Bosons with three-body repulsion on the two-sublattice bcc lattice at filling 1

Each site of the infinite two-sublattice bcc lattice (A sites at the corners of cubes and B sites at their centres) holds any number of bosons, n = b†b. An A site (1/2 of all) has 8 neighbours, and a B site has 8 neighbours.
H = −Σ_⟨ij⟩ K_ij + Σ u_i, with K_ij = b_i†b_j + h.c. and u = (40/3)n(n − 1)(n − 2), to which B sites add 20n.
Bound e, the lowest energy per site at mean density ⟨n⟩ = 1.

Bounds and percentage ranges are rounded outwards (lower ends down, upper ends up), and the tail's coefficients down. Gaps and other percentages come from the printed numbers.

Anderson's bound writes H as a sum of overlapping cluster Hamiltonians h, each at least its lowest level. Single bonds need no chemical potential here. Each h conserves N = Σ n, so small N can be diagonalized (levels at or near the minimum are rounded down, to certified floors). For the tail of large N, h is bounded by a sum of one-site floors, since ±K_ij ≤ n_i + n_j.
A bond, from A to B, has h = −K₁₂ + (1/8)u₁ + (1/8)u₂. On |0, 2⟩, |1, 1⟩, |2, 0⟩ it is [5, −√2, 0; −√2, 5/2, −√2; 0, −√2, 0]. For N = 0…2 the lowest levels are 0, −0.351, −0.7016. For whole n the floor is (5/3)n³ − 5n² + (7/3)n ≥ 1.5n − 5 on A and (5/3)n³ − 5n² + (29/6)n ≥ 1.5n on B, so h ≥ 1.5N − 5, which is at least −0.5 from N = 3 on. So e ≥ 4 × (−0.7016) ≥ −2.807.

For the star of bonds around an A site, let h be u − 9.87n at the centre, plus the mean of u − 9.87n − 8K over its 8 neighbours. For N = 0…6 the lowest levels are 0, −10.547, −21.094, −21.2735, −21.2731, −21.115, −20.814, and none is below −20.380 from there to N = 19. For whole n the floor is (40/3)n³ − 40n² + 8.7966n ≥ 10n − 55.741 on the centre and (5/3)n³ − 5n² + 3.5995n ≥ 10n − 19.468 on each of 8 tips, so h ≥ 10N − 211.485, which is at least −11.485 from N = 20 on. The stars add up to H with u replaced by u − 9.87n, so e ≥ 9.87 + 1/2 × (−21.2735) ≥ −0.767.

Trial states bound e from above. The best Gutzwiller product of one-site states that was found has probabilities P(0), P(1), … ≈ 0.007, 0.197, 0.790, 0.006, <0.001, … with |⟨b⟩| = 0.71 on A, and 0.810, 0.173, 0.017, <0.001, … with |⟨b⟩| = 0.45 on B. From its unrounded amplitudes, on-site energy 2.291 and hopping −2.574 give e ≤ −0.283. Products of clusters of 2 sites, holding 1/8 of the bonds, give −0.309. Those of 4 sites, holding 1/4 of the bonds, give −0.336.

In the table, a cluster's bonds first have equal weights within a class, each with its share of its ends. Then each u, n and bond gets its own weight. The chemical potential is optimized for every entry. Sectors up to the listed N are certified one by one, on symmetric states, which hold the lowest level by Perron–Frobenius. Gaps from the reweighted bounds to −0.336 are relative to T = 2.53, the size of the hopping energy in the cluster product.
clusters | sites | N ≤ | states in the largest sector | e ≥ (equal) | e ≥ (reweighted) | gap | seconds
bonds | 2 | 24 | 25 | −2.807 | −2.807 | 98% | 0.08
4-rings | 4, 4, 4 | 8 | 55 | −1.755 | −1.755 | 56% | 0.2
stars | 9, 9 | 19 | 1665 | −0.827 | −0.767 | 17% | 9

Once averaged over the lattice's symmetries, a state has the same ⟨n⟩, ⟨u⟩ and ⟨K⟩ throughout each class, and reweighting exploits that. The optimum of the equally weighted stars has these uncertified averages:
part | averages | its best share of the class's u or K
α: 1 A site of degree 8 | ⟨n⟩ = 1.77, ⟨u⟩ = 0.27 | 1.00
β: 8 B sites of degree 1 | ⟨n⟩ = 0.15, ⟨u⟩ = 3.06 | 0.99
8 bonds α–β | ⟨K⟩ = 0.69 | 1.00
γ: 1 B site of degree 8 | ⟨n⟩ = 0.23, ⟨u⟩ = 4.52 | 0.01
δ: 8 A sites of degree 1 | ⟨n⟩ = 1.85, ⟨u⟩ = 0.40 | <0.01
8 bonds γ–δ | ⟨K⟩ = 0.76 | <0.01
After reweighting, and leaving out any cluster whose bonds get almost no weight, ⟨u⟩ = 0.37 on A sites, ⟨u⟩ = 3.48 on B sites and ⟨K⟩ = 0.67 on bonds. Leaving the weights of n, of u or of the bonds unoptimized gives −0.775, −0.774 or −0.773. With all weights free, also making equivalent sites agree on every P(n) up to n = 4 gives −0.762. Thus −0.762 ≤ e ≤ −0.336, and the Gutzwiller bound is too high by 2.0% to 19% of T.

With the hopping scaled by s, using reweighted stars:
s | e ≥ | Gutzwiller e ≤ | its largest |⟨b⟩|
1/4 | −0.026 | 0.001 | 0
1/2 | −0.112 | 0.001 | 0
3/4 | −0.300 | 0.001 | 0
5/4 | −1.677 | −1.148 | 0.88
3/2 | −2.897 | −2.309 | 0.94
2 | −5.771 | −5.101 | 1.00
As e is concave in s, the true hopping energy at s = 1 is at least (−2.897 + 0.336)/0.5 = −5.122 and at most (−0.336 + 0.112)/0.5 = −0.448.